Raising a lower bound a few Pauli strings at a time: 6 electrons in 6 orbitals of glycolic acid with its C2–C3 bond stretched to 2.60 Å

Glycolic acid (C₂H₄O₃, SMILES OCC(=O)O, with its heavy atoms numbered from the left), with its C2–C3 bond stretched from 1.51 to 2.60 Å. Bond lengths in Å: C3–O4 1.20; C2–H7 1.10. We keep 6 electrons in 6 localized RHF/6-31G orbitals, and freeze the other 34. Filled in the mean field: 1 = σ(C2–H7), 2 = σ(C2–C3), 3 = π(C3–O4). Empty: 4 = π*(C3–O4), 5 = σ*(C2–C3), 6 = σ*(C2–H7).

We keep only the states in which each of the orbital pairs (1, 6), (2, 5) and (3, 4) holds one up and one down electron. Each electron is then a qubit, which is 0 in the first orbital of its pair and 1 in the second. Qubits 1, 2 and 3 are the pairs' up electrons, and 4, 5 and 6 their down electrons. Leaving out states can only raise the energy, so a lower bound for these qubits is not one for the whole active space. In Pauli strings, with rounded coefficients in millihartree and without its constant or any very small terms, H is defined as the average of this sum and its image under the exchange of qubits 1 ↔ 4, 2 ↔ 5 and 3 ↔ 6:
38 X1 − 857 Z1 + 22 X2 − 313 Z2 + 77 X3 − 457 Z3 + 55 X1X2 − 24 X1Z2 − 2 Y1Y2 − 2 Z1X2 + 4 X1X3 − 2 X1Z3 + 158 X1X4 + 29 X1Z4 + 14 Z1Z4 + 76 X1X5 − 39 X1Z5 + 5 Z1X5 + 4 X1X6 − 2 X1Z6 − 50 X2X3 + 28 X2Z3 + 23 Z2X3 − 13 Z2Z3 + 143 X2X5 − 100 X2Z5 + 25 Z2Z5 − 76 X2X6 + 47 X2Z6 + 36 Z2X6 − 19 Z2Z6 + 140 X3X6 − 139 X3Z6 + 41 Z3Z6

E₀ is the lowest eigenvalue of this H. Its energy is linear in the moments, the expectation values of Pauli strings. As H is real, we can take the state to be real, so that strings with an odd number of Y's have moment zero. We also average the state over the exchange, so that a string and its image have the same moment. Minimizing ⟨H⟩ over all values of the moments that meet a chosen set of necessary conditions is a semidefinite program, and gives a lower bound (the moment or sum-of-squares hierarchy, or bootstrap).

The conditions that we impose are:
- Box bounds: every moment is within ±1.
- The square O†O has ⟨O†O⟩ ≥ 0 for every real combination O of the operators in a chosen basis, so that their moment matrix ⟨A†B⟩ is positive semidefinite. The basis can hold 1 and any string on one or two qubits, times i if it has an odd number of Y's. Products follow from X² = Y² = Z² = 1, XY = iZ, YZ = iX and ZX = iY. A moment enters the program when it first appears in H or in a condition, so a larger basis can bring new unknowns. So we test a candidate on the known part of its matrix, leaving out the operators whose products with it are new moments.

This H is small enough to diagonalize, so we do that first. To make a trial state, we take the main kets of the exact lowest state, and optimize and round their amplitudes. This trial state, which we don't normalize, gives an upper bound. Its kets give the qubits in order, with Z = 1 on 0 and Z = −1 on 1.
ψ = 500|000000⟩ − 106|010010⟩ − 77|001001⟩ − 45|100100⟩ + 29|010000⟩ + 29|000010⟩ + 26|001010⟩ + 26|010001⟩ + 25|001000⟩ + 25|000001⟩ + 19|011011⟩ − 13|010100⟩ − 13|100010⟩ − 10|011010⟩ + 10|110110⟩ − 10|010011⟩ − 9|011001⟩ − 9|001011⟩ + 7|101101⟩ − 5|110000⟩ − 5|000110⟩ − 4|100000⟩ − 4|000100⟩ + 4|110010⟩ + 4|010110⟩ − 3|110100⟩ − 3|100110⟩ − 2|101100⟩ − 2|101110⟩ − 2|100101⟩ − 2|110101⟩ − 2|111111⟩
Its energy is U ≈ −1651.751, and its correlation energy, counted from its first ket, is 73. By the gap we mean U minus the lower bound, and by a gain or loss a rise or fall of the lower bound. We also use E₀ to judge our progress and decide when to stop.

We start with these operators in the basis:
Basis: 1
The bound is then −3060.

At each step we look for single operators or small groups that would rule out the current minimizer, and shortlist them, mainly by cheap estimates that use ψ. We try each candidate by solving again, and keep the one that raises the bound most per operator. Those that we show or work through are picked afterwards: the winner, and a sample that favours large gains and violations. Choices are made before rounding, and ties or very near ties are broken arbitrarily. Gains, losses and computed bounds follow from the rounded gaps, so a very small gain or loss shows as zero. Moments, matrix entries, weights and other diagnostics are each rounded from unrounded values, so they can disagree in the last digits, or show as zero when small. Numbers are computed in floating point unless they are called proved. Proved bounds are rounded outwards, and the windows between them come from the printed numbers, as do percentages. By the minimizer we mean the optimal moments, taken near their analytic centre if they aren't unique.

The dual solution is a certificate: it writes ⟨H⟩ as the bound plus nonnegative terms, such as weighted squares. A term's slack is its value in ψ, so the slacks add up to the gap and show where the bound, or ψ, falls short. In a tight certificate, an operator's square can therefore have a large weight only if the operator nearly annihilates ψ. A certificate's split into squares isn't unique, so squares that we quote in different places can come from different splits.

Step 1. The gap is 1408. We try 12 candidates, and show 4.
Terms with most slack, taking at most one from each block: 158(1 + ⟨X1X4⟩) has 130; 139(1 − ⟨X3Z6⟩) has 122.
The off-diagonal moments that lower the minimizer's energy most, relative to ψ, are ⟨X1X4⟩ = −1 (−0.18 in ψ; coefficient 158 in ⟨H⟩, counting every term with this moment), ⟨X3Z6⟩ = 1 (0.12 in ψ; coefficient −139 in ⟨H⟩), ⟨X3X6⟩ = −1 (−0.30 in ψ; coefficient 140 in ⟨H⟩) and ⟨X2X5⟩ = −1 (−0.40 in ψ; coefficient 143 in ⟨H⟩).
Gains from some candidates: X1, X1X2 and X1X4 → 157; X3, X1X3 and X3Z6 → 158; X1X2 and X1X4 → 109; X1X4 and X4X5 → 109.
A larger group can help where its members can't. So when progress is slow, we may also add many of a block's operators at once, and repeatedly drop those that the certificate needs least. Of the groups along the way that are small enough for one step (never over 14) and keep over 15% of the gain that the pruning starts with, we take the one that gains most per operator. Blocks that lack fewer than four operators are left out. A dash means that the operators added gain too little to be worth pruning, or that pruning left no such group. The pruning starts from only 40 of the missing operators.
missing operators | gain from all | group left by pruning | its gain | per operator
153 | 1408 | Z1, X2, Z2, X4, X5, X1X4, X2X3, X2Z5, X2X6, X2Z6 | 928 | 93
We keep Z1, X2, Z2, X4, X5, X1X4, X2X3, X2Z5, X2X6 and X2Z6.

In tables, O combines the new operators, and perhaps some already in the basis, so that its square has a negative average at the minimizer.

Steps 2 and 3, showing only what we keep:
step | gap | add | O | ⟨O†O⟩ | in ψ | gain
2 | 480 | X2Z3 | X2 − X2Z3 − X2Z6 | −2.9 | 1.2 | 119
3 | 361 | iX2Y6 | X2X6 + 0.7 X2X3 + 0.7 iX2Y6 | −0.67 | 0.25 | 123

Step 4. The gap is 237.7. We try 30 candidates, and show 10.
Off the diagonal, the energy is lowered most by ⟨X1X5⟩ = −0.74 (−0.04 in ψ; coefficient 76 in ⟨H⟩), ⟨X1Z2⟩ = 1 (−0.01 in ψ; coefficient −24 in ⟨H⟩), ⟨X1⟩ = −0.62 (−0.02 in ψ; coefficient 38 in ⟨H⟩) and ⟨X2Z5⟩ = 0.36 (0.14 in ψ; coefficient −100 in ⟨H⟩).
add | O | ⟨O†O⟩ | in ψ | gain
X1, Z3, Z6 | X1 + X4 − 0.9 Z3 − 0.9 Z6 + 1.1 | −8.0 | 2.4 | 66.0
iY2 | X2 + iY2 − X2Z5 | −2.6 | 1.3 | 104.0
Z4 | Z1 + Z4 − 1 | −2.9 | 1.1 | 53.6
Z5 | Z2 + Z5 − 1 | −2.6 | 1.3 | 78.8
X1X2 | X2Z3 − 0.9 X2 − 0.9 X1X2 | −1.8 | 0.93 | 37.2
iX1Y4 | iX1Y4 − 0.9 X2Z5 − 0.8 X4 + 0.8 X1X4 | −1.2 | 1.5 | 16.7
Z1Z4 | Z1 − Z1Z4 − 1 | −2.9 | 1.1 | 45.0
X2X4 | X2Z3 − 0.9 X2 − 0.9 X2X4 | −1.8 | 0.93 | 55.0
iY2Z5 | X2 − X2Z5 − iY2Z5 | −2.6 | 1.3 | 67.8
Z4Z5 | X4 + 0.8 X2Z5 − 0.8 Z4Z5 + 0.8 | −0.64 | 1.7 | 14.8
We keep iY2. To see why iY2 and X2 go together, note that iY2|000000⟩ = −X2|000000⟩. So this ket of ψ is annihilated by iY2 + X2. Its square averages to 0.20 in ψ, against 1.0 for iY2 alone. The new certificate has iY2 in the square of X2 + 0.92 iY2 + 0.61 X5 − 0.12 X2X3 + …, with weight 107, and its cross terms with iY2 supply all of the coefficient 23 of ⟨Z2X3⟩ in ⟨H⟩.

Step 5. The gap is 133.7. We try 30 candidates, and show 13.
Terms with most slack: the square of iY2 + 0.92 X4 + 0.91 X2 + 0.78 X5 + … with weight 35 has 42; 14(1 + ⟨Z1Z4⟩) has 28.
(a) The minimizer has ⟨X1Z3⟩ = 1 (−0.02 in ψ; coefficient −2 in ⟨H⟩), ⟨X1⟩ = −0.61 (−0.02 in ψ; coefficient 38 in ⟨H⟩) and ⟨Z3⟩ = 0.93. For O = X2Z3 − 0.9 X2 − 0.9 X1X2,
⟨O†O⟩ = 2.62 − 1.8⟨Z3⟩ − 1.8⟨X1Z3⟩ + 1.62⟨X1⟩ = 2.62 − 1.67 − 1.80 − 0.99 = −1.84, against 0.93 in ψ.
Adding X1X2 would bring in the new moment ⟨X1X2X5⟩, and constrain ⟨X1Z2⟩, ⟨X1X6⟩, ⟨X1X3⟩, ⟨X1Z3⟩ and ⟨X1Z6⟩, whose box-bound terms have slack 24 + 4 + 4 + 2 + 2 = 36. It gains 45.8.
(b) The minimizer has ⟨X1Z2⟩ = 1 (−0.01 in ψ; coefficient −24 in ⟨H⟩) and ⟨Z2⟩ = 0.85. For O = Z2 − 0.9 X1 − 0.9,
⟨O†O⟩ = 2.62 − 1.8⟨X1Z2⟩ − 1.8⟨Z2⟩ + 1.62⟨X1⟩ = 2.62 − 1.80 − 1.53 − 0.99 = −1.70, against 1.0 in ψ.
Adding X1 would bring in 5 new moments, and constrain ⟨X1Z2⟩, whose box-bound term has slack 24. It gains 51.1.
Gains from other candidates: X1 and Z3 → 56.7; Z4 → 49.1; Z5 → 29.5; iX1Y2 → 34.2; X1Z2 → 39.3; Z1X2 and X2Z4 → 29.4; iY1X4 → 20.9; Z1X4 → 14.6; Z1Z4 → 43.8; X2X4 → 42.3; Z3X4 → 6.6.
We keep X1.

Step 6. The gap is 82.6. We try 30 candidates, and show 7.
Terms with most slack: 14(1 + ⟨Z1Z4⟩) has 28; the square of iY2 − 0.95 Z2 − 0.95 X2X6 − 0.79 iX2Y6 + … with weight 43 has 18.
Off the diagonal, the energy is lowered most by ⟨X2X3⟩ = 0.52 (−0.03 in ψ; coefficient −50 in ⟨H⟩), ⟨X1X5⟩ = −0.39 (−0.04 in ψ; coefficient 76 in ⟨H⟩), ⟨X2X5⟩ = −0.52 (−0.40 in ψ; coefficient 143 in ⟨H⟩) and ⟨X1Z2⟩ = 0.43 (−0.01 in ψ; coefficient −24 in ⟨H⟩).
The minimizer has ⟨X1Z3⟩ = 1 (−0.02 in ψ; coefficient −2 in ⟨H⟩), ⟨X1Z6⟩ = 1 (−0.02 in ψ; coefficient −2 in ⟨H⟩) and ⟨X1X4⟩ = −0.17. For O = X4Z6 − 0.8 X1X4 − 0.8,
⟨O†O⟩ = 2.28 − 1.6⟨X1Z6⟩ − 1.6⟨X1Z3⟩ + 1.28⟨X1X4⟩ = 2.28 − 1.60 − 1.60 − 0.22 = −1.14, against 2.1 in ψ.
Adding X4Z6 would bring in 6 new moments, and constrain ⟨X1Z3⟩ and ⟨X1Z6⟩, whose box-bound terms have slack 2 + 2 = 4. It gains 3.6.
Other candidates:
add | O | ⟨O†O⟩ | in ψ | gain
Z4 | Z1 + Z4 − 1 | −2.9 | 1.1 | 28.0
X1X2 | X1X2 + 0.7 X2X6 + 0.6 X2X3 − 0.6 X2Z3 | −1.9 | 1.9 | 14.2
iY1Z2 | iY1Z2 − 0.9 X2 + 0.7 X1 | −1.0 | 1.0 | 5.2
X1Z3 | X1Z3 − 0.6 X1X4 − 0.5 X1 − 0.6 | −1.5 | 0.92 | 4.4
X2X4 | X2X4 + 0.7 X2X6 + 0.6 X2X3 − 0.6 X2Z3 | −1.9 | 1.9 | 10.9
X2X5 | X2X6 + 0.8 iX2Y6 − 0.6 X2X5 + 0.4 X2X3 − 0.4 | −0.41 | 0.31 | 12.1
We keep Z4. Note that Z4|000000⟩ = |000000⟩. So this ket of ψ is annihilated by Z4 − 1. Its square averages to 0.035 in ψ, against 1.0 for Z4 alone. The new certificate has Z4 in the square of Z4 − 0.18 X1X4 + 0.04 X1 − 1.05 + …, with weight 205, and its cross terms with Z4 supply 15 of the coefficient 29 of ⟨X1Z4⟩ in ⟨H⟩.

Step 7. The gap is 54.6. We try 29 candidates, and show 10.
(a) The minimizer has ⟨X1X6⟩ = −1 (0.00 in ψ; coefficient 4 in ⟨H⟩), ⟨X1X3⟩ = −1 (0.00 in ψ; coefficient 4 in ⟨H⟩) and ⟨X1X4⟩ = −0.17. For O = X4X6 + 0.8 X1X4 + 0.8,
⟨O†O⟩ = 2.28 + 1.6⟨X1X6⟩ + 1.6⟨X1X3⟩ + 1.28⟨X1X4⟩ = 2.28 − 1.60 − 1.60 − 0.22 = −1.14, against 2.0 in ψ.
Adding X4X6 would bring in 6 new moments. It gains 5.5.
(b) The minimizer has ⟨X1Z6⟩ = 1 (−0.02 in ψ; coefficient −2 in ⟨H⟩), ⟨X3X6⟩ = −0.29 and ⟨X3Z6⟩ = 0.07. For O = X2X4 + 0.7 X2X6 + 0.6 X2X3 − 0.6 X2Z3,
⟨O†O⟩ = 2.21 + 1.4⟨X1X3⟩ + 1.2⟨X1X6⟩ − 1.2⟨X1Z6⟩ + 0.84⟨X3X6⟩ − 0.84⟨X3Z6⟩ = 2.21 − 1.40 − 1.20 − 1.20 − 0.24 − 0.06 = −1.89, against 1.9 in ψ.
Adding X2X4 would bring in the new moments ⟨X1X2X5⟩ and ⟨Z1X2X4⟩. It gains 15.3.
Gains from other candidates: X3 → 8.5; X1X2 → 14.2; X1X3 → 5.5; X1X3, X1Z3 and X1X6 → 13.1; X1Z6 → 4.0; iY1X6 → 3.9; iX3Y4 → 3.9; iY4Z5 → 8.4.
We keep X2X4.

If a square averages to −v at the minimizer, forcing it up to zero should raise the bound by about kv²/2, where k is its stiffness. A new operator often gains more than that, since it allows other squares too. One extra solve gives the stiffness of every square: 1/k = gᵀ(∇²Φ)⁻¹g, where g is the gradient of that average with respect to the independent moments, and Φ = −μ Σ log det is the interior-point solver's barrier, summed over the blocks and scalar inequalities, at the central path's point with μ = gap/200. These estimates can be a poor guide, so we leave them out at steps where box bounds account for much of the gap, and out of a step's table, or its set of worked examples, if that has an estimate far above the gap.

Step 8. The gap is 39.3. We try 29 candidates, and show 12.
Terms with most slack: the square of X2X6 + 0.87 Z2 + 0.85 iX2Y6 − 0.86 + … with weight 49 has 18.
(a) The minimizer has ⟨X1X5X6⟩ = −0.52 (0.00 in ψ; coefficient 0 in ⟨H⟩), ⟨X1X2X3⟩ = −0.47 (0.00 in ψ; coefficient 0 in ⟨H⟩), ⟨Z1⟩ = 0.98 and ⟨X1X4⟩ = −0.17. For O = X4 + 0.8 iY4 + 0.6 X2X3 + 0.4 X1,
⟨O†O⟩ = 2.16 − 1.6⟨Z1⟩ + 1.2⟨X1X5X6⟩ + 0.8⟨X1X4⟩ + 0.48⟨X1X2X3⟩ = 2.16 − 1.57 − 0.62 − 0.14 − 0.23 = −0.40, against 0.45 in ψ.
Adding iY4 would bring in the new moments ⟨Y1Y5⟩ and ⟨Y1Y3X5⟩, and give the enlarged matrix the lowest eigenvalue −0.30, whose eigenvector's square has stiffness 70, which suggests a gain of 3.2. It gains 13.8.
(b) The minimizer has ⟨Y1Y2⟩ = 1 (0.03 in ψ; coefficient −2 in ⟨H⟩). For O = iY1 + 0.7 X1 − 0.7 iY2,
⟨O†O⟩ = 1.98 − 1.4⟨Z1⟩ − 1.4⟨Y1Y2⟩ = 1.98 − 1.37 − 1.40 = −0.79, against 0.56 in ψ.
Adding iY1 would bring in the new moment ⟨Y1X2Y6⟩, and give eigenvalue −0.72 and stiffness 34, so we expect 8.8. It gains 11.1.
Gains from other candidates: iY4, iY5 and X2X5 → 27.9; iX1Y2 → 3.5; iY1X2 → 2.0; iZ1Y4 and iZ1Y5 → 9.6; X1Z5 → 9.0; iX2Y3 → 6.1; iY2X3 → 3.3; iY2X4 → 4.4; iY2X5 → 9.0; iX4Y5 → 6.7.
We keep iY4. Note that iY4|000000⟩ = −X4|000000⟩. So this ket of ψ is annihilated by iY4 + X4. Its square averages to 0.035 in ψ, against 1.0 for iY4 alone. The new certificate has iY4 in the square of X4 + 0.98 iY4 + 0.18 X1 + 0.07 X2 + …, with weight 399.

Step 9. The gap is 25.50. We try 29 candidates, and show 9.
Terms with most slack: the square of X2X6 + 0.9 iX2Y6 + 0.56 X2X3 − 0.57 + … with weight 81 has 16.
Off the diagonal, the energy is lowered most by ⟨X2X3⟩ = 0.41 (−0.03 in ψ; coefficient −50 in ⟨H⟩), ⟨X2X5⟩ = −0.45 (−0.40 in ψ; coefficient 143 in ⟨H⟩) and ⟨X1Z2⟩ = 0.22 (−0.01 in ψ; coefficient −24 in ⟨H⟩).
add | lowest eigenvector of the enlarged matrix | eigenvalue −v | eigenvector's square in ψ | k | kv²/2 | gain
iY1 | 0.6 iY2 − 0.6 iY1 − 0.4 X1 + 0.2 X2Z6 + … | −0.70 | 0.092 | 51 | 12 | 4.90
iY5 | 0.6 iY5 − 0.6 iY4 − 0.4 X4 + 0.3 X5 + … | −0.61 | 0.11 | 64 | 12 | 3.44
iY1X2 | 0.7 Z2 + 0.5 iY1X2 − 0.2 Z1 − 0.2 + … | −0.44 | 0.38 | 54 | 5.2 | 1.96
iX2Y3 | 0.7 X2X3 + 0.5 iX2Y3 + 0.3 X2X4 + 0.3 X1 + … | −0.27 | 0.28 | 33 | 1.2 | 4.34
X2X5 | 0.5 X2X6 − 0.4 X2X5 + 0.3 X2X3 − 0.5 + … | −0.20 | 0.094 | 260 | 5.2 | 11.96
iX4Y5 | 0.7 Z4 + 0.5 iX4Y5 − 0.2 Z1 − 0.2 + … | −0.53 | 0.28 | 54 | 7.6 | 2.74
X4Z5 | 0.6 Z4 + 0.4 X4Z5 + 0.2 iY4 − 0.6 + … | −0.087 | 0.040 | 280 | 1.1 | 2.68
iY4Z5 | 0.7 iY4Z5 − 0.5 X5 − 0.3 iY4 − 0.2 Z4 + … | −0.50 | 0.27 | 58 | 7.3 | 3.86
iZ4Y5 | 0.6 X4 − 0.6 iZ4Y5 + 0.4 iY4 − 0.3 X5 + … | −0.56 | 0.13 | 59 | 9.3 | 2.01
We keep X2X5.

Step 10. The gap is 13.54. We try 30 candidates, and show 8.
Terms with most slack: the square of X2X6 + 0.95 iX2Y6 + 0.73 X2 − 0.45 X2Z6 + … with weight 126 has 8.0; 2.0(1 − ⟨Y1Y2⟩) has 1.9.
(a) The minimizer has ⟨Y1Y2⟩ = 1 (0.03 in ψ; coefficient −2 in ⟨H⟩) and ⟨Z1⟩ = 0.98. For O = iY1 + 0.7 X1 − 0.7 iY2,
⟨O†O⟩ = 1.98 − 1.4⟨Z1⟩ − 1.4⟨Y1Y2⟩ = 1.98 − 1.37 − 1.40 = −0.79, against 0.56 in ψ.
Adding iY1 would bring in the new moments ⟨Y1Y4⟩ and ⟨Y1X2Y6⟩, and give eigenvalue −0.71 and stiffness 52, so we expect 13. It gains 2.52.
(b) For O = iY4 + 0.7 X4 − 0.7 iY5,
⟨O†O⟩ = 1.98 − 1.4⟨Z1⟩ − 1.4⟨Y1Y2⟩ = 1.98 − 1.37 − 1.40 = −0.79, against 0.56 in ψ.
Adding iY5 would bring in the new moments ⟨Y2Y5⟩ and ⟨Y2Y3X5⟩, and give eigenvalue −0.60 and stiffness 110, so we expect 20, except that a gain can't exceed the gap. It gains 2.19.
Gains from other candidates: X1X2 and iY1X2 → 4.98; X1X2, Y1Y2 and Z1Z2 → 4.17; iY1Z2 → 1.97; iX2Y4 and iX2Y5 → 4.45; iX4Y5 → 2.02; iY4Z5 → 2.06.
We keep iY1. Note that iY1|000000⟩ = −X1|000000⟩. So this ket of ψ is annihilated by iY1 + X1. Its square averages to 0.035 in ψ, against 1.0 for iY1 alone. The new certificate has iY1 in the square of X1 + 0.98 iY1 + 0.18 X4 + 0.43 + …, with weight 55.

Step 11. The gap is 11.02. We try 30 candidates, and show 10.
(a) The minimizer has ⟨X1X6⟩ = −0.93 (0.00 in ψ; coefficient 4 in ⟨H⟩) and ⟨Z1⟩ = 0.98. For O = iY4 + 0.7 X4 + 0.7 X3Z4,
⟨O†O⟩ = 1.98 − 1.4⟨Z1⟩ + 1.4⟨X1X6⟩ = 1.98 − 1.37 − 1.30 = −0.69, against 0.60 in ψ.
Adding X3Z4 would bring in 8 new moments, and give eigenvalue −0.37 and stiffness 45, so we expect 3.1. It gains 1.93.
(b) The minimizer has ⟨Z3⟩ = 0.92. For O = X2X6 + 0.7 X1X2 + 0.7 iX2Y6,
⟨O†O⟩ = 1.98 + 1.4⟨X1X6⟩ − 1.4⟨Z3⟩ = 1.98 − 1.30 − 1.29 = −0.61, against 0.66 in ψ.
Adding X1X2 would bring in the new moment ⟨X1X2Z4⟩, and give eigenvalue −0.35 and stiffness 49, so we expect 3.0. It gains 2.35.
Gains from other candidates: X3 → 2.00; Z3 and iY3X4 → 1.35; X6 → 2.01; X1Z4 and Z4X6 → 1.95; iY1X6 → 1.70; iX2Y3 → 1.90; X3X4 → 1.85; iX3Y4 → 1.69.
We keep X1X2.

Step 12. The gap is 8.67. We try 29 candidates, and show 8.
Terms with most slack: the square of X2X6 + 0.93 iX2Y6 + 0.57 X2 − 0.42 X2Z6 + … with weight 137 has 7.1.
add | eigenvector | −v | in ψ | k | kv²/2 | gain
Z3 | 0.5 iY1 + 0.5 X1 − 0.4 Z3 − 0.4 iY4 + … | −0.063 | 0.024 | 13 | 0.03 | 0.08
Z3, Z6, Z3Z6 | 0.5 Z3 + 0.5 Z6 − 0.5 Z3Z6 − 0.5 | −0.15 | 0.095 | 440 | 5.0 | 1.90
iY6 | 0.8 X2 − 0.3 X2Z3 − 0.3 X2X6 + 0.07 iY6 + … | −0.0037 | 0.035 | 26000 | 0.18 | 0.26
Z6 | 0.5 iY4 − 0.5 Z6 + 0.5 X4 − 0.4 iY1 + … | −0.070 | 0.024 | 12 | 0.03 | 0.06
X1X5, iY1X5 | 0.7 Z4 + 0.5 X1X5 + 0.4 iY1X5 − 0.3 + … | −0.022 | 0.0057 | 130 | 0.03 | 0.10
iZ1Y5 | 0.7 X2Z5 + 0.5 iZ1Y5 − 0.4 X2Z3 − 0.3 X2Z6 + … | −0.036 | 0.061 | 52 | 0.03 | 0.06
iX2Y3 | 0.5 X2X3 + 0.5 Z4 − 0.5 Z1 + 0.5 iX2Y3 + … | −0.0031 | 0.0054 | 64 | <0.01 | 0.00
Z2X5 | 0.5 iY2 + 0.5 Z2X5 + 0.4 X2Z6 − 0.4 X2 + … | −0.028 | 0.057 | 95 | 0.04 | 0.17
We keep Z3, Z6 and Z3Z6. Note that Z3|000000⟩ = |000000⟩. So this ket of ψ is annihilated by Z3 − 1. Its square averages to 0.12 in ψ, against 1.0 for Z3 alone. The new certificate has Z3 in the square of X2X6 + 0.96 iX2Y6 − 0.4 Z3 − 0.21 X2Z3 + 0.66 + …, with weight 30, and its cross terms with Z3 supply 5.2 of the coefficient 22 of ⟨X2⟩ in ⟨H⟩.

Step 13. The gap is 6.77. We try 29 candidates, and show 10.
(a) The minimizer has ⟨Z2Z6⟩ = 0.936 (0.86 in ψ) and ⟨X2X5⟩ = −0.406. For O = X2Z3 − 0.9 X2Z5 + 0.4 Z3X5,
⟨O†O⟩ = 1.97 − 1.8⟨Z2Z6⟩ + 0.8⟨X2X5⟩ = 1.970 − 1.685 − 0.325 = −0.040, against 0.10 in ψ.
Adding Z3X5 would bring in the new moments ⟨X1X2Z3X5⟩, ⟨X1X2X5Z6⟩ and ⟨X2X3X5Z6⟩, and give eigenvalue −0.19 and stiffness 36, so we expect 0.65. It gains 0.52.
(b) The minimizer has ⟨Z3Z6⟩ = 0.84 (0.98 in ψ), ⟨X3X6⟩ = −0.356 (−0.30 in ψ; coefficient 140 in ⟨H⟩) and ⟨Z3⟩ = 0.920. For O = Z6 − 0.5 Z3Z6 + 0.3 iX3Y6 − 0.5,
⟨O†O⟩ = 1.59 − 2⟨Z3⟩ + 0.6⟨X3X6⟩ + 0.5⟨Z3Z6⟩ = 1.590 − 1.840 − 0.214 + 0.420 = −0.044, against 0.017 in ψ.
Adding iX3Y6 would bring in 6 new moments, and give eigenvalue −0.038 and stiffness 1800, so we expect 1.3. It gains 1.97.
Gains from other candidates: iY3 and iY3Z6 → 0.31; iY6 → 0.21; iY2X5 → 0.69; X3X6 → 1.76; iY3X6 → 1.86; Y3Y6 → 1.82; iX5Y6 → 0.63; X5Z6 → 0.51.
We keep iX3Y6.

Step 14. The gap is 4.80. We try 29 candidates, and show 10.
Terms with most slack: the square of X2X6 + 0.91 iX2Y6 − 0.4 X2Z3 + 0.31 X2X3 + … with weight 155 has 3.1.
(a) The minimizer has ⟨Z2Z3Z6⟩ = 0.99 (0.89 in ψ) and ⟨X2X5⟩ = −0.41. For O = Z2 − 0.9 Z3Z6 + 0.4 iY2X5,
⟨O†O⟩ = 1.97 − 1.8⟨Z2Z3Z6⟩ + 0.8⟨X2X5⟩ = 1.970 − 1.782 − 0.328 = −0.140, against 0.047 in ψ.
Adding iY2X5 would bring in 5 new moments, and give eigenvalue −0.22 and stiffness 10, so we expect 0.24. It gains 0.47.
(b) The minimizer has ⟨Y3Y6⟩ = 0.04 (0.31 in ψ; coefficient 0 in ⟨H⟩), ⟨Z3⟩ = 0.92 and ⟨X3X6⟩ = −0.32. For O = X2X3 + X2X6 + 0.8 iX2Y3 + 0.8 iX2Y6,
⟨O†O⟩ = 3.28 + 2⟨X3X6⟩ − 3.2⟨Z3⟩ + 1.28⟨Y3Y6⟩ = 3.28 − 0.64 − 2.94 + 0.05 = −0.25, against 0.065 in ψ.
Adding iX2Y3 would bring in the new moments ⟨Y2Y3⟩, ⟨Y1X2Y3⟩ and ⟨Y1X5Y6⟩, and give eigenvalue −0.10 and stiffness 190, so we expect 1.0. It gains 2.55.
Gains from other candidates: iZ1Y5 → 0.19; Y2Y6 → 0.51; iZ3Y5 → 0.26; X3X6 → 1.20; iY3X6 → 1.17; Y3Y6 → 1.31; X5X6 and iX5Y6 → 0.52; X5Z6 → 0.36.
We keep iX2Y3. The new certificate has iX2Y3 in the square of X2X3 + 0.89 iX2Y3 − 0.45 X2Z6 + 0.13 X2Z3 + …, with weight 124, and its cross terms with iX2Y3 supply 30 of the coefficient 77 of ⟨X3⟩ in ⟨H⟩.

Step 15. The gap is 2.250. We try 30 candidates, and show 9.
Terms with most slack: the square of X2X3 + 0.84 iX2Y3 + 0.57 X2X6 − 0.41 X2Z6 + … with weight 109 has 1.1.
Off the diagonal, the energy is lowered most by ⟨X3Z6⟩ = 0.134 (0.122 in ψ; coefficient −139 in ⟨H⟩), ⟨X2X6⟩ = 0.116 (0.101 in ψ; coefficient −76 in ⟨H⟩) and ⟨X3X6⟩ = −0.303 (−0.296 in ψ; coefficient 140 in ⟨H⟩).
add | eigenvector | −v | in ψ | k | kv²/2 | gain
iY6 | 0.6 X2 − 0.4 X2Z5 − 0.3 Z6 + 0.1 iY6 + … | −0.0064 | 0.0063 | 4400 | 0.090 | 0.466
iX1Y4 | 0.6 iX1Y4 + 0.6 X1X4 + 0.3 X2Z3 − 0.2 X2 + … | −0.036 | 0.022 | 1.2 | 0.001 | 0.074
iY1X4 | 0.6 iY1X4 + 0.6 X1X4 + 0.3 X2Z3 − 0.2 X2 + … | −0.035 | 0.024 | 1.1 | 0.001 | 0.060
iX2Y5 | 0.6 X2X5 + 0.5 iX2Y5 − 0.4 Z3Z6 + 0.3 Z1 + … | −0.059 | 0.012 | 68 | 0.12 | 0.354
iY2X5 | 0.5 iY2X5 + 0.5 X2X5 − 0.4 Z3Z6 + 0.3 Z2 + … | −0.061 | 0.016 | 56 | 0.10 | 0.604
Y2Y6 | 0.6 X2X6 + 0.4 iX2Y6 + 0.2 Y2Y6 + 0.4 + … | −0.0046 | 0.0037 | 22000 | 0.23 | 0.509
Z2Z6 | 0.5 Z2Z6 − 0.3 Z3 + 0.3 X2 − 0.6 + … | −0.015 | 0.0069 | 760 | 0.086 | 0.476
Z3X5 | 0.5 X2Z3 − 0.5 X5 + 0.5 Z3X5 − 0.4 X2 + … | −0.042 | 0.024 | 27 | 0.024 | 0.193
Z3X5, X5Z6 | 0.5 X2Z3 + 0.5 Z3X5 − 0.5 X2Z6 − 0.5 X5Z6 + … | −0.074 | 0.0084 | 56 | 0.15 | 0.248
We keep iY2X5. The new certificate has iY2X5 in the square of Z2 − 0.38 X2 + 0.36 iY2X5 − 0.86 + …, with weight 117, and its cross terms with iY2X5 supply 84 of the coefficient 143 of ⟨X2X5⟩ in ⟨H⟩.

Step 16. The gap is 1.646. We try 31 candidates, and show 6.
add | eigenvector | −v | in ψ | k | kv²/2 | gain
X3, iY3Z6 | 0.4 Z6 + 0.4 Z3 − 0.4 X3 − 0.4 Z3Z6 + … | −0.010 | 0.0014 | 9200 | 0.46 | 0.794
X6, iZ3Y6 | 0.5 Z6 − 0.4 Z3Z6 − 0.4 iZ3Y6 + 0.4 Z3 + … | −0.010 | 0.0018 | 6800 | 0.34 | 1.009
iX1Y4 | 0.6 X1X4 + 0.5 iX1Y4 + 0.3 Z3Z6 + 0.3 X2Z3 + … | −0.15 | 0.037 | 0.78 | 0.009 | 0.060
Y3Y6 | 0.5 X2 − 0.5 Y3Y6 + 0.5 iY2 + 0.4 iX3Y6 + … | −0.024 | 0.0056 | 460 | 0.13 | 0.312
iY3Z6 | 0.6 X2X6 + 0.5 iX2Y6 + 0.4 Z3Z6 − 0.09 iY3Z6 + … | −0.0055 | 0.027 | 28 | <0.001 | 0.189
iX5Y6 | 0.6 X2X5 + 0.5 iY2X5 + 0.3 X2Z6 + 0.09 iX5Y6 + … | −0.0060 | 0.0038 | 1800 | 0.032 | 0.065
We keep X6 and iZ3Y6.

Step 17. The gap is 0.637. We try 29 candidates, and show 10.
Terms with most slack: the square of X2X6 + 0.79 iX2Y6 + 0.72 Z2 − 1.12 + … with weight 86 has 0.25.
Off the diagonal, the energy is lowered most by ⟨X3Z6⟩ = 0.126 (0.122 in ψ; coefficient −139 in ⟨H⟩), ⟨X2X3⟩ = −0.024 (−0.033 in ψ; coefficient −50 in ⟨H⟩) and ⟨X1X5⟩ = −0.048 (−0.043 in ψ; coefficient 76 in ⟨H⟩).
add | eigenvector | −v | in ψ | k | kv²/2 | gain
X3 | 0.4 X2X6 − 0.4 iY2 + 0.4 Z3Z6 + 0.08 X3 + … | −0.0029 | 0.0019 | 2200 | 0.009 | 0.103
Y1Y2 | 0.7 Z1 − 0.4 Z2 + 0.1 Y1Y2 − 0.4 + … | −0.0027 | 0.0027 | 4400 | 0.016 | 0.026
iX1Y4 | 0.6 X1X4 + 0.6 iX1Y4 + 0.3 X2Z3 − 0.3 X2 + … | −0.093 | 0.035 | 0.36 | 0.002 | 0.058
X1Z4, X2Z4, Z4X5 | 0.6 X1 − 0.5 X1Z4 − 0.4 X5 + 0.4 Z4X5 + … | −0.040 | 0.0037 | 36 | 0.029 | 0.081
iY1X4 | 0.6 X1X4 + 0.6 iY1X4 + 0.3 X2Z3 − 0.3 X2 + … | −0.092 | 0.036 | 0.36 | 0.002 | 0.039
iY1Z4 | 0.8 iY1 + 0.5 X1 − 0.3 iY1Z4 + 0.2 X4 + … | −0.0013 | 0.00062 | 82000 | 0.069 | 0.088
iZ1Y4 | 0.8 iY4 + 0.5 X4 − 0.3 iZ1Y4 + 0.2 X1 + … | −0.0013 | 0.00062 | 90000 | 0.076 | 0.079
Z1Z4 | 0.6 Z1 − 0.6 Z1Z4 + 0.4 Z4 − 0.4 + … | −0.0051 | 0.0010 | 8400 | 0.11 | 0.054
Z2Z3 | 0.4 X2X6 + 0.4 iX2Y6 − 0.3 Z2Z3 − 0.3 + … | −0.0026 | 0.0021 | 4300 | 0.015 | 0.067
Z3Z4 | 0.6 Z3Z4 + 0.6 X2 − 0.3 Z3 + 0.3 iY2 + … | −0.033 | 0.012 | 3.2 | 0.002 | 0.002
We keep X3.

Step 18. The gap is 0.534. We try 29 candidates, and show 9.
add | eigenvector | −v | in ψ | k | kv²/2 | gain
iY1X2 | 0.5 X1X2 + 0.5 iY1X2 + 0.5 Z4 − 0.3 + … | −0.016 | 0.0027 | 99 | 0.013 | 0.027
Z1X2 | 0.5 Z1X2 + 0.4 X4 + 0.4 iY4 + 0.3 Z6 + … | −0.031 | 0.013 | 10 | 0.005 | 0.023
iX1Y4 | 0.6 X1X4 + 0.5 iX1Y4 − 0.4 X2 + 0.3 X2Z3 + … | −0.11 | 0.039 | 0.30 | 0.002 | 0.055
X1Z4 | 0.6 X1Z4 + 0.5 X2 + 0.4 iY2 − 0.3 X1 + … | −0.019 | 0.0026 | 68 | 0.012 | 0.061
iY1X4 | 0.6 X1X4 + 0.5 iY1X4 − 0.4 X2 + 0.3 X2Z3 + … | −0.11 | 0.040 | 0.29 | 0.002 | 0.037
iY1Z4 | 0.8 iY1 + 0.5 X1 − 0.3 iY1Z4 + 0.2 X4 + … | −0.0013 | 0.00061 | 72000 | 0.061 | 0.094
iZ1Y4 | 0.8 iY4 + 0.5 X4 − 0.3 iZ1Y4 + 0.2 X1 + … | −0.0013 | 0.00059 | 92000 | 0.078 | 0.084
Z1Z4 | 0.6 Z1 − 0.6 Z1Z4 + 0.4 Z4 − 0.4 + … | −0.0052 | 0.0010 | 8400 | 0.11 | 0.055
Z3X6 | 0.5 Z3X6 + 0.4 iZ3Y6 + 0.4 X2X6 + 0.4 iX2Y6 + … | −0.0019 | 0.00037 | 6500 | 0.012 | 0.022
We keep iY1Z4.

Step 19. The gap is 0.440. We try 29 candidates, and show 10.
Terms with most slack: the square of X4 + 0.94 iY4 + 0.41 X2X6 − 0.41 + … with weight 226 has 0.16.
add | eigenvector | −v | in ψ | k | kv²/2 | gain
Z1X2 | 0.5 Z1X2 + 0.3 Z6 + 0.3 Z3 − 0.3 X4 + … | −0.022 | 0.011 | 7.0 | 0.002 | 0.005
Z1Z3 | 0.6 Z1Z3 + 0.6 X2 + 0.4 iY2 − 0.3 Z3 + … | −0.021 | 0.0068 | 2.9 | 0.001 | 0.001
iX1Y4 | 0.6 X1X4 + 0.6 iX1Y4 − 0.4 X2 + 0.3 X2Z3 + … | −0.051 | 0.022 | 0.45 | 0.001 | 0.003
iY1X4 | 0.6 X1X4 + 0.6 iY1X4 − 0.4 X2 + 0.4 X2Z3 + … | −0.051 | 0.023 | 0.45 | 0.001 | 0.002
iZ1Y4 | 0.6 X1 − 0.5 X4 − 0.4 iZ1Y4 + 0.4 iY1Z4 + … | −0.00036 | 0.00030 | 57000 | 0.004 | 0.013
Z1Z6 | 0.6 Z1Z6 + 0.6 X2 + 0.4 iY2 − 0.3 Z6 + … | −0.018 | 0.0059 | 3.2 | 0.001 | 0.001
X3Z6 | 0.5 X3 − 0.4 X3Z6 − 0.4 Z6 + 0.4 + … | −0.0018 | 0.00055 | 19000 | 0.031 | 0.040
Z2Z3 | 0.6 X2X3 + 0.5 iX2Y3 + 0.4 X2X6 − 0.2 Z2Z3 + … | −0.00080 | 0.00054 | 73000 | 0.023 | 0.040
iX3Y5 | 0.6 Z2 − 0.4 Z3Z6 − 0.4 Z3 + 0.07 iX3Y5 + … | −0.0012 | 0.0010 | 8900 | 0.006 | 0.015
Y3Y6 | 0.5 X2 + 0.4 Y3Y6 + 0.4 iY2 − 0.3 iX3Y6 + … | −0.0025 | 0.0015 | 1300 | 0.004 | 0.036
We keep X3Z6.

With 31 operators added, the bound is −1652.151 and the gap is 0.400. We stop here, because little is left to gain in this way.

Putting every allowed operator into the basis would leave a gap of 0.250.

To see which of the first 18 choices still matter, we take each out of the final basis in turn:
operators | gain when added | loss if removed now
Z1, X2, Z2, X4, X5, X1X4, X2X3, X2Z5, X2X6, X2Z6 | 928 | 300
X2Z3 | 119 | 0.284
iX2Y6 | 123 | 0.453
iY2 | 104.0 | 51.5
X1 | 51.1 | 5.38
Z4 | 28.0 | 0.051
X2X4 | 15.3 | 0.347
iY4 | 13.8 | 1.104
X2X5 | 11.96 | 0.800
iY1 | 2.52 | 2.101
X1X2 | 2.35 | 0.152
Z3, Z6, Z3Z6 | 1.90 | 6.24
iX3Y6 | 1.97 | 1.487
iX2Y3 | 2.55 | 0.092
iY2X5 | 0.604 | 0.497
X6, iZ3Y6 | 1.009 | 0.367
X3 | 0.103 | 0.117
iY1Z4 | 0.094 | 0.093

A cheaper search takes the candidate with the highest score per operator at each step, without trying the others. Let −v be the lowest eigenvalue that the candidate's block would have at the minimizer, and s the average in ψ of that eigenvector's square. From the same start, each score picks up to 13 operators, and stops sooner if it finds no candidate that fits. These are its picks, and the gap after each:
By the violation v: X1, X2 and X4 → 1251; Z5 → 1145; X3 → 1049; Z6 → 815; X6 → 697; Z3 → 572; Z2 → 528; iY1X2 → 524; Z1 and Z4 → 437; iY2X5 → 334.
By the relative violation v/(v + s): Z1 and X2 → 1404; Z1Z4 → 1376; Z5 → 1336; Z1X2 → 1326; Z2 → 1247; iY2Z6 → 1190; iY2X5 → 1051; Z3 → 1036; iX2Y5 → 1017; Z2Z5 → 1015; Z6 → 933; iX3Y6 → 823.
By their product v²/(v + s): X1, X3 and Z6 → 1250; Z5 → 1110; Z2 → 1029; X5 → 881; X2 → 620; Z3 → 542; Z1, Z4 and Z1Z4 → 478; X4 → 463; iX1Y2 → 438.
The search above, which also added many operators at once and pruned them, left 133.7 after 13 operators.

The sum-of-squares certificate for the conditions that we chose, rounded to rational numbers and verified in exact arithmetic, proves E₀ ≥ −1652.151. These are some of its main squares:
weight | operator | slack
382 | X4 + 0.95 iY4 + 0.2 X1 + 0.18 iY1 + … | 0.133
161 | X2X6 + 0.89 iX2Y6 + 0.34 X2X3 − 0.46 + … | 0.107
129 | Z2 − 0.52 X2 − 0.44 iY2 − 0.81 + … | 0.097
44 | X1 + 0.92 iY1 − 0.16 iY4 − 0.12 + … | 0.021
13 | Z3 − 0.93 Z3Z6 + 0.64 Z6 − 0.6 + … | 0.009
10 | iX2Y3 + 0.96 X2X3 + 0.74 Z6 − 0.75 + … | 0.013

With the trial state, we have proved −1652.151 ≤ E₀ ≤ −1651.750, a window of 0.401, or 0.55% of ψ's correlation energy. Our earlier diagonalization gave E₀ ≈ −1652.001, so the lower bound is off by 0.150 and the upper by 0.251.